XY network of seven spins with a mode that stretches one bond and shortens another

With Pauli matrices X, Y, Z, and no cut-off on the quanta, whose energy is the unit,
H = h + a†a + gV(a + a†), g = 0.5,
h = 0.25(Z₁ + Z₂ + Z₃ + Z₄ + Z₅ + Z₆ + Z₇) + 0.5(X₁X₂ + Y₁Y₂ + X₂X₃ + Y₂Y₃ + X₃X₄ + Y₃Y₄ + X₃X₅ + Y₃Y₅ + X₃X₇ + Y₃Y₇ + X₄X₅ + Y₄Y₅ + X₅X₆ + Y₅Y₆),
V = X₃X₄ + Y₃Y₄ − X₃X₇ − Y₃Y₇.
Enclose the lowest energy E.

Bounds are rounded outwards (lower ones down, upper ones up). Gaps come from the printed numbers.

h has the lowest level −4.065. With |A|² = A†A, dropping |a + gV|² leaves h − 0.25V² ≥ −5.543, where
V² = 4 − 2(Z₃Z₄ + Z₃Z₇ + X₄X₇ + Y₄Y₇).
The bound ignores the commutators
C = [h, V] = i(X₂Z₃Y₄ − Y₂Z₃X₄ − X₂Z₃Y₇ + Y₂Z₃X₇ − X₃Z₄Y₅ + Y₃Z₄X₅ − Z₃X₄Y₅ + Z₃Y₄X₅ − Z₃X₅Y₇ + Z₃Y₅X₇) − 2i(Z₃X₄Y₇ − Z₃Y₄X₇),
D = [V, C] = −4(X₂X₃ + Y₂Y₃ + X₃X₄ + Y₃Y₄ + X₃X₅ + Y₃Y₅ + X₃X₇ + Y₃Y₇) − 2(X₄X₅ + Y₄Y₅) + 4(X₂X₃Y₄Y₇ + Y₂Y₃X₄X₇ + X₃Y₄X₅Y₇ + Y₃X₄Y₅X₇) − 2(X₂Y₃X₄Y₇ + X₂Y₃Y₄X₇ + Y₂X₃X₄Y₇ + Y₂X₃Y₄X₇ + X₃X₄Y₅Y₇ + X₃Y₄Y₅X₇ + Y₃X₄X₅Y₇ + Y₃Y₄X₅X₇ − Z₃Z₄X₅X₇ − Z₃Z₄Y₅Y₇),
C†C = 18 + 4(X₂X₄ + Y₂Y₄ + X₂X₅ + Y₂Y₅ + X₂X₇ + Y₂Y₇ + X₄X₅ + Y₄Y₅ − X₄X₇ − Y₄Y₇ + X₅X₇ + Y₅Y₇) − 2(Z₂Z₄ + Z₂Z₇ − X₃X₄ − Y₃Y₄ + Z₃Z₅ + Z₄Z₅ + Z₅Z₇) − 8Z₄Z₇ + 2(X₂X₃X₄X₅ + X₂Y₃X₄Y₅ + Y₂X₃Y₄X₅ + Y₂Y₃Y₄Y₅ + X₂X₄Y₅Y₇ + X₂Y₄Y₅X₇ + Y₂X₄X₅Y₇ + Y₂Y₄X₅X₇ − X₃Z₄Z₅X₇ − Y₃Z₄Z₅Y₇) − 4(X₂Y₄X₅Y₇ + Y₂X₄Y₅X₇ − X₃X₄X₅X₇ − X₃Y₄X₅Y₇ − Y₃X₄Y₅X₇ − Y₃Y₄Y₅Y₇).

Eigenstates have ⟨[H, Va]⟩ = ⟨(C − V)a − gV²⟩ = 0. Adding cg times this and its adjoint turns the square into |a + g(1 − c)V − gcC|², and leaves h − g²[(1 + c²)V² − c(1 − c)D + c²C†C]. Its lowest level, a lower bound on E for any c, is at least −5.472 at c = 0.03, −5.441 at 0.05, −5.417 at 0.1, −5.460 at 0.15 and −5.567 at 0.2 (near the best of eleven values tried, 60 ms in all). For c = 0.1 the operator is
h − 0.2525V² + 0.0225D − 0.0025C†C.

The adiabatic bound works with the coordinate q = (a + a†)/2 instead. The zero-point energy of an oscillator of frequency κ gives a†a ≥ (1 − κ²)q² − (1 − κ)/2, and what is left can be minimized at each q. The lowest level of h + qV is concave in q, so it lies above its chords, and its slope is at most 2.9 in size. At q = −1.75, −1.5, …, 1.75 it is at least −8.216, −7.546, −6.883, −6.233, −5.599, −4.993, −4.445, −4.065, −4.07, −4.422, −4.958, −5.571, −6.217, −6.882, −7.558. With κ = 0.15 the worst piece is −3.568 + 2.652q + 0.9775q² − 0.425, at q ≈ −1.357, so E ≥ −5.792. A finer and wider grid gives −5.791 at κ = 0.15, and a coherent state at q = −1.3125 gives E ≤ −5.324.

Ritz gives −4.624 with 1 quantum, −4.974 with 2, −5.270 with 4 and −5.34528 with 8. From below, E ≥ x if every 128×128 pivot Fₙ = h + n − x − (n + 1)g²VFₙ₊₁⁻¹V is positive, where a completed square shows Fₙ ≥ n/2 for large n. With that and Ritz at 23 quanta, E is in [−5.3459134, −5.3459133] (0.5 s). Relative to the shift from h's level (≈ 1.28) the gaps are 15% (square), 5.6% (commutator) and 35% (adiabatic).

uncertified means | h | V² | D | C†C
lowest level at c = 0 | −3.80 | 6.96 | 11.67 | 27.04
at c = 0.1 | −3.70 | 7.14 | 6.27 | 22.29
Ritz state, with ⟨a†a⟩ ≈ 1.7 | −3.60 | 7.41 | 7.78 | 29.48

As g varies, with the lower bounds on the left:
g | square | commutator (c) | adiabatic (κ) | E | coherent state
0.125 | −4.135 | −4.118 (0.2) | −4.232 (0.8) | [−4.104, −4.103] | −4.079
0.25 | −4.368 | −4.306 (0.15) | −4.537 (0.5) | [−4.255, −4.254] | −4.194
0.375 | −4.819 | −4.719 (0.15) | −5.037 (0.25) | [−4.641, −4.640] | −4.603
0.5 | −5.543 | −5.417 (0.1) | −5.791 (0.15) | [−5.346, −5.345] | −5.324
0.75 | −7.862 | −7.700 (0.05) | −8.128 (0.05) | [−7.650, −7.649] | −7.640
1 | −11.283 | −11.089 (0.03) | −11.544 (0.05) | [−11.053, −11.052] | −11.046